Positive operators on three qubits: is (A + B)² ≥ A²?

X, Y, Z are Pauli matrices, and a string is a product of them. Show that A and B are nonnegative, and decide whether (A + B)² ≥ A², as it would be for numbers.
  (a) A = 10 − 3X₁Z₃ + 4Y₁Y₃ + 4Y₂Y₃; B = 7 − 2Z₃ + 2X₁Z₃ + 3X₂Z₃
  (b) A = 7 + X₁Z₃ − 3Y₁Y₃ − 3Y₂Y₃; B = 5 − 2Z₃ + X₁Z₃ − 2X₂Z₃
  (c) A = 9 + X₁Z₃ − 4Y₁Y₃ − 3Y₂Y₃; B = 5 + Z₃ + X₁Z₃ + 3X₂Z₃
  (d) A = 11 − 4X₁Z₃ + 4Y₁Y₃ + 4Y₂Y₃; B = 7 − 2Z₃ − X₁Z₃ + 4X₂Z₃

Bounds are rounded outwards (lower ones down, upper ones up).

(a) A sum Σ aP of mutually anticommuting strings squares to Σ a², so it is at least −√(Σ a²). Splitting the terms into such groups,
  −3X₁Z₃ + 4Y₂Y₃ ≥ −√(9 + 16) = −5
  4Y₁Y₃ ≥ −4
and A ≥ 1. Likewise
  −2Z₃ + 2X₁Z₃ + 3X₂Z₃ ≥ −7 (term by term)
and B ≥ 0. If A and B commuted, that would settle it. But AB − BA = −16iY₁X₃ + 24iY₁X₂X₃ − 16iY₂X₃ + 16iX₁Y₂X₃.

Anticommuting pairs drop out of the symmetric product: AB + BA = 128 + 12X₁ − 18X₁X₂ − 2X₁Z₃ + 16Z₁X₃ + 56Y₁Y₃ + 24Z₂X₃ + 56Y₂Y₃ − 40Z₃ + 60X₂Z₃, and B² = 66 − 8X₁ − 12X₂ − 28Z₃ + 12X₁X₂ + 28X₁Z₃ + 42X₂Z₃. The question is whether M = (A + B)² − A² = AB + BA + B² = 194 + 2H is nonnegative, where H = 2X₁ − 3X₁X₂ + 13X₁Z₃ + 8Z₁X₃ + 28Y₁Y₃ + 12Z₂X₃ + 28Y₂Y₃ − 34Z₃ + 51X₂Z₃ − 6X₂.

Take the state (unnormalized, with Z = 1 on ↑):
  5|↑↑↑⟩ + 2|↑↑↓⟩ − 6|↑↓↑⟩ − 6|↓↑↑⟩ + 5|↓↓↑⟩ − 2|↓↓↓⟩ on sites 1, 2 and 3, with ⟨X₁⟩ = ⟨X₂⟩ = ⟨X₁Z₃⟩ = ⟨X₂Z₃⟩ = −12/13, ⟨Z₃⟩ = ⟨X₁X₂⟩ = 57/65, ⟨Y₁Y₃⟩ = ⟨Y₂Y₃⟩ = −24/65, ⟨Z₁X₃⟩ = ⟨Z₂X₃⟩ = 4/13
This gives ⟨H⟩ = 2·(−12/13) − 3·(57/65) + 13·(−12/13) + 8·(4/13) + 28·(−24/65) + 12·(4/13) + 28·(−24/65) − 34·(57/65) + 51·(−12/13) − 6·(−12/13) = −6653/65 ≤ −102.3538. Then ⟨M⟩ = 194 + 2·(−6653/65) = −696/65 ≤ −10.7076, so the inequality is false. M's least eigenvalue (uncertified) is about −11.857.

(b) Grouping the terms,
  X₁Z₃ − 3Y₂Y₃ ≥ −√(1 + 9) = −√10
  −3Y₁Y₃ ≥ −3
and A ≥ 4 − √10 ≥ 0.83. Likewise
  −2Z₃ + X₁Z₃ − 2X₂Z₃ ≥ −5 (term by term)
and B ≥ 0. But AB − BA = 12iY₁X₃ + 12iY₁X₂X₃ + 12iY₂X₃ − 6iX₁Y₂X₃.

Now AB + BA = 72 − 4X₁ − 4X₁X₂ + 24X₁Z₃ − 6Z₁X₃ − 30Y₁Y₃ + 12Z₂X₃ − 30Y₂Y₃ − 28Z₃ − 28X₂Z₃, and B² = 34 − 4X₁ + 8X₂ − 20Z₃ − 4X₁X₂ + 10X₁Z₃ − 20X₂Z₃. The question is whether M = AB + BA + B² = 106 + 2H is nonnegative, where H = −4X₁ − 4X₁X₂ + 17X₁Z₃ − 3Z₁X₃ − 15Y₁Y₃ + 6Z₂X₃ − 15Y₂Y₃ − 24Z₃ − 24X₂Z₃ + 4X₂.

Take the state:
  7|↑↑↑⟩ + 6|↑↓↑⟩ − 2|↑↓↓⟩ − 6|↓↑↑⟩ − 2|↓↑↓⟩ − 7|↓↓↑⟩ on sites 1, 2 and 3, with ⟨X₁⟩ = ⟨X₁Z₃⟩ = −84/89, ⟨X₂⟩ = ⟨X₂Z₃⟩ = 84/89, ⟨Z₃⟩ = 81/89, ⟨X₁X₂⟩ = −81/89, ⟨Y₁Y₃⟩ = ⟨Y₂Y₃⟩ = 28/89, ⟨Z₁X₃⟩ = −24/89, ⟨Z₂X₃⟩ = 24/89
This gives ⟨H⟩ = −4·(−84/89) − 4·(−81/89) + 17·(−84/89) − 3·(−24/89) − 15·(28/89) + 6·(24/89) − 15·(28/89) − 24·(81/89) − 24·(84/89) + 4·(84/89) = −5016/89 ≤ −56.3595. Then ⟨M⟩ = 106 + 2·(−5016/89) = −598/89 ≤ −6.7191, so the inequality is false. M's least eigenvalue is about −6.755.

(c) Grouping the terms,
  X₁Z₃ − 3Y₂Y₃ ≥ −√(1 + 9) = −√10
  −4Y₁Y₃ ≥ −4
and A ≥ 5 − √10 ≥ 1.83. Likewise
  Z₃ + X₁Z₃ + 3X₂Z₃ ≥ −5 (term by term)
and B ≥ 0. But AB − BA = −8iY₁X₃ − 24iY₁X₂X₃ − 6iY₂X₃ − 6iX₁Y₂X₃.

Now AB + BA = 92 + 2X₁ + 6X₁X₂ + 28X₁Z₃ − 8Z₁X₃ − 40Y₁Y₃ − 18Z₂X₃ − 30Y₂Y₃ + 18Z₃ + 54X₂Z₃, and B² = 36 + 2X₁ + 6X₂ + 10Z₃ + 6X₁X₂ + 10X₁Z₃ + 30X₂Z₃. The question is whether M = AB + BA + B² = 128 + 2H is nonnegative, where H = 2X₁ + 6X₁X₂ + 19X₁Z₃ − 4Z₁X₃ − 20Y₁Y₃ − 9Z₂X₃ − 15Y₂Y₃ + 14Z₃ + 42X₂Z₃ + 3X₂.

Take the state:
  2|↑↑↑⟩ − 5|↑↑↓⟩ − 6|↑↓↓⟩ − 6|↓↑↓⟩ − 2|↓↓↑⟩ − 5|↓↓↓⟩ on sites 1, 2 and 3, with ⟨X₁⟩ = ⟨X₂⟩ = 12/13, ⟨Z₃⟩ = −57/65, ⟨X₁X₂⟩ = 57/65, ⟨X₁Z₃⟩ = ⟨X₂Z₃⟩ = −12/13, ⟨Y₁Y₃⟩ = ⟨Y₂Y₃⟩ = 24/65, ⟨Z₁X₃⟩ = ⟨Z₂X₃⟩ = −4/13
This gives ⟨H⟩ = 2·(12/13) + 6·(57/65) + 19·(−12/13) − 4·(−4/13) − 20·(24/65) − 9·(−4/13) − 15·(24/65) + 14·(−57/65) + 42·(−12/13) + 3·(12/13) = −4396/65 ≤ −67.6307. Then ⟨M⟩ = 128 + 2·(−4396/65) = −472/65 ≤ −7.2615, so the inequality is false. M's least eigenvalue is about −7.419.

(d) Grouping the terms,
  −4X₁Z₃ + 4Y₂Y₃ ≥ −√(16 + 16) = −4√2
  4Y₁Y₃ ≥ −4
and A ≥ 7 − 4√2 ≥ 1.34. Likewise
  −2Z₃ − X₁Z₃ + 4X₂Z₃ ≥ −7 (term by term)
and B ≥ 0. But AB − BA = −16iY₁X₃ + 32iY₁X₂X₃ − 16iY₂X₃ − 8iX₁Y₂X₃.

Now AB + BA = 162 + 16X₁ − 32X₁X₂ − 78X₁Z₃ − 8Z₁X₃ + 56Y₁Y₃ + 32Z₂X₃ + 56Y₂Y₃ − 44Z₃ + 88X₂Z₃, and B² = 70 + 4X₁ − 16X₂ − 28Z₃ − 8X₁X₂ − 14X₁Z₃ + 56X₂Z₃. The question is whether M = AB + BA + B² = 232 + 4H is nonnegative, where H = 5X₁ − 10X₁X₂ − 23X₁Z₃ − 2Z₁X₃ + 14Y₁Y₃ + 8Z₂X₃ + 14Y₂Y₃ − 18Z₃ + 36X₂Z₃ − 4X₂.

Take the state:
  7|↑↑↑⟩ − 6|↑↓↑⟩ + 2|↑↓↓⟩ + 6|↓↑↑⟩ + 2|↓↑↓⟩ − 7|↓↓↑⟩ on sites 1, 2 and 3, with ⟨X₁⟩ = ⟨X₁Z₃⟩ = 84/89, ⟨X₂⟩ = ⟨X₂Z₃⟩ = −84/89, ⟨Z₃⟩ = 81/89, ⟨X₁X₂⟩ = −81/89, ⟨Y₁Y₃⟩ = ⟨Y₂Y₃⟩ = −28/89, ⟨Z₁X₃⟩ = −24/89, ⟨Z₂X₃⟩ = 24/89
This gives ⟨H⟩ = 5·(84/89) − 10·(−81/89) − 23·(84/89) − 2·(−24/89) + 14·(−28/89) + 8·(24/89) + 14·(−28/89) − 18·(81/89) + 36·(−84/89) − 4·(−84/89) = −5392/89 ≤ −60.5842. Then ⟨M⟩ = 232 + 4·(−5392/89) = −920/89 ≤ −10.3370, so the inequality is false. M's least eigenvalue is about −10.749.